Casimir bounds for Fe₆Mn₆ as a closed ladder of 6 rungs with crossed diagonals

Sites 1…6 are Fe³⁺ (s = 5/2); sites 7…12 are Mn²⁺ (s = 5/2). H = Σ J Sᵢ·Sⱼ over 30 bonds (model values, cm⁻¹):
J = 30 on 1–2, 1–6, 2–3, 3–4, 4–5, 5–6
J = 20 on 1–7, 2–8, 3–9, 4–10, 5–11, 6–12
J = 10 on 1–8, 1–12, 2–7, 2–9, 3–8, 3–10, 4–9, 4–11, 5–10, 5–12, 6–7, 6–11
J = 2 on 7–8, 7–12, 8–9, 9–10, 10–11, 11–12
Bound E₀, the lowest of its 2.2×10⁹ energies, by splitting H into solvable pieces.

Bounds are rounded outwards (lower ones down, upper ones up). Gaps, the slack and its shares come from the printed numbers.

If H is a sum of pieces, E₀ is at least the sum of their lowest eigenvalues. S(A) sums the spins on the sites A, so S(A)² = Σ s(s+1) + 2Σ Sᵢ·Sⱼ. Two such spins of sizes a and b, coupled to c (written a ⊗ b → c), have S(A)·S(B) = [c(c+1) − a(a+1) − b(b+1)]/2. Images are under the 12 symmetries generated by (2 6)(3 5)(8 12)(9 11) and (1 2)(3 6)(4 5)(7 8)(9 12)(10 11).

Minimizing each bond, E₀ ≥ −6×30×(5/2)×(5/2 + 1) − 6×20×(5/2)×(5/2 + 1) − 12×10×(5/2)×(5/2 + 1) − 6×2×(5/2)×(5/2 + 1) = −3780. That would need S₁·S(2,6,7,8,12) = −5×8.75 = −43.75, below its minimum −33.75.

A star is a site with some of its neighbours. A linear program shares the couplings among stars:
  7.5 S₁·S(2,6,7,8) ≥ −7.5×(5/2)×(10 + 1) = −206.25 [12 images]
  S₇·S(1,2,8) ≥ −(5/2)×(15/2 + 1) = −21.25 [12 images]
  1.5 S₇·S(1,2) ≥ −1.5×(5/2)×(5 + 1) = −22.5 [12 images]
Pairs in several pieces get their full J: 4×7.5 = 30 on 1–2; 2×7.5 + 2×1.5 + 2×1 = 20 on 1–7; 7.5 + 1.5 + 1 = 10 on 1–8; 2×1 = 2 on 7–8 (and pairs equivalent by symmetry). So E₀ ≥ −12×206.25 − 12×21.25 − 12×22.5 = −3000. No weights do better: ⟨Sᵢ·Sⱼ⟩ = −6.25 on 1–2, 1–8, 7–8; −8.75 on 1–7 (and images) obeys all such inequalities at this energy. But it makes S(1,2,7,8)² = 35 + 2×(−4×6.25 − 2×8.75) = −50, below its minimum 0.

Adding triangles and tetrahedra:
  S(1,2,7,8)² ≥ 0 [6 images]
  6 S₁·S(2,6) ≥ −6×(5/2)×(5 + 1) = −90; likewise S₂·S(1,3), S₃·S(2,4), S₄·S(3,5), S₅·S(4,6) and S₆·S(1,5)
  4 S(1,2,7)² ≥ 4×(1/2)×(3/2) = 3 [12 images]
Pairs in several pieces get their full J: 2×8 + 2×6 + 2 = 30 on 1–2; 2×8 + 2×2 = 20 on 1–7; 8 + 2 = 10 on 1–8 (and pairs equivalent by symmetry). Subtract the squares' s(s+1) terms, 168×8.75 = 1470. So E₀ ≥ −6×90 + 12×3 − 1470 = −1974. Bicliques such as S(1,7)·S(2,6,8,12) gain nothing.

S(A)², S(B)² and S(A)·S(B) commute, so mixed pieces are solvable too, bonded or not:
  10 S₁·S(2,6,7) + 2.5 S(2,6,7)² is least at 5/2 ⊗ 9/2 → 2: 10×(−13.75) + 2.5×24.75 = −75.625 [6 images]
  5 S(1,2)·S(7,8) + 5 S(1,2)² + S(7,8)² is least at 3 ⊗ 5 → 2: 5×(−18) + 5×12 + 30 = 0 [6 images]
  −5 S₁·S₃ ≥ −5×(5/2)×(5/2) = −31.25; likewise S₁·S₅, S₂·S₄, S₂·S₆, S₃·S₅ and S₄·S₆
Pairs in several pieces get their full J: 3×10 = 30 on 1–2; 5 − 5 = 0 on 1–3; 10 + 2×5 = 20 on 1–7; 2×5 = 10 on 1–8 (and pairs equivalent by symmetry). Subtract the squares' s(s+1) terms, 117×8.75 = 1023.75. So E₀ ≥ −6×75.625 − 6×31.25 − 1023.75 = −1665.

Any state's mean energy bounds E₀ from above. A collinear state with 2, 4, 6, 7, 9, 11 down frustrates 1–8, 1–12, 2–7, 2–9, 3–8, 3–10, 4–9, 4–11, 5–10, 5–12, 6–7, 6–11 and gives −6×187.5 − 6×125 − 6×12.5 + 12×62.5 = −1200. In a coupled state Sᵢ acts as gᵢS(A) (projection theorem), with g = 1 at first. Joining A to B adds the energy K times the product S(A)·S(B), where K = Σ J gᵢgⱼ over the bonds between them:
  Align S(1,3,5) to 15/2: g = 1/3.
  Align S(2,4,6) to 15/2: g = 1/3.
  Align S(7…12) to 15: g = 1/6, inner bonds 6×2×6.25 = 75.
  S(1,3,5) with S(2,4,6), 15/2 ⊗ 15/2 → 5: product (30 − 63.75 − 63.75)/2 = −48.75, K = 6×30×(1/3)×(1/3) = 20, energy −975; g scales by 1/2 and 1/2.
  S(1…6) with S(7…12), 5 ⊗ 15 → 10: product (110 − 30 − 240)/2 = −80, K = 6×20×(1/6)×(1/6) + 12×10×(1/6)×(1/6) = 20/3, energy −1600/3.
So E₀ ≤ 75 − 975 − 1600/3 = −4300/3, with S = 10.

method | certified E₀ | relative gap to −1501.9
30 bonds | ≥ −3780.0 | 152%
+ 312 stars | ≥ −3000.0 | 99.7%
+ 30 triangles and tetrahedra | ≥ −1974.0 | 31%
+ 72 bicliques | ≥ −1974.0 | 31%
18 pieces as above | ≥ −1665.0 | 11%
SDP, ⟨O†O⟩ ≥ 0 for O linear in the spins (10 moments, <0.1 s) | ≥ −1820.1 | 21%
SDP, O quadratic (232 moments, 0.3 s) | ≥ −1530.6 | 1.9%
collinear | ≤ −1200.0 | 20%
coupled | ≤ −1433.3 | 4.6%
matrix-product state (80 multiplets kept, S = 10, 11 s) | ≤ −1501.9 | 0

Uncertified ⟨Sᵢ·Sⱼ⟩, averaged over images, in the matrix-product state (coupled state in brackets): −5.65 (−5.42) on 1–2, −3.40 (−2.22) on 1–7, −1.23 (−2.22) on 1–8, 5.82 (6.25) on 7–8. The last split's slack, −1501.9 + 1665 = 163.1, divides among its pieces by how far their means in that state (from unrounded correlations) exceed their minima:
piece | mean | minimum | share with images
5 S(1,2)·S(7,8) + 5 S(1,2)² + S(7,8)² | 13.9 | 0 | 51%
10 S₁·S(2,6,7) + 2.5 S(2,6,7)² | −65.5 | −75.625 | 37%
−5 S₁·S₃ | −28.1 | −31.25 | 12%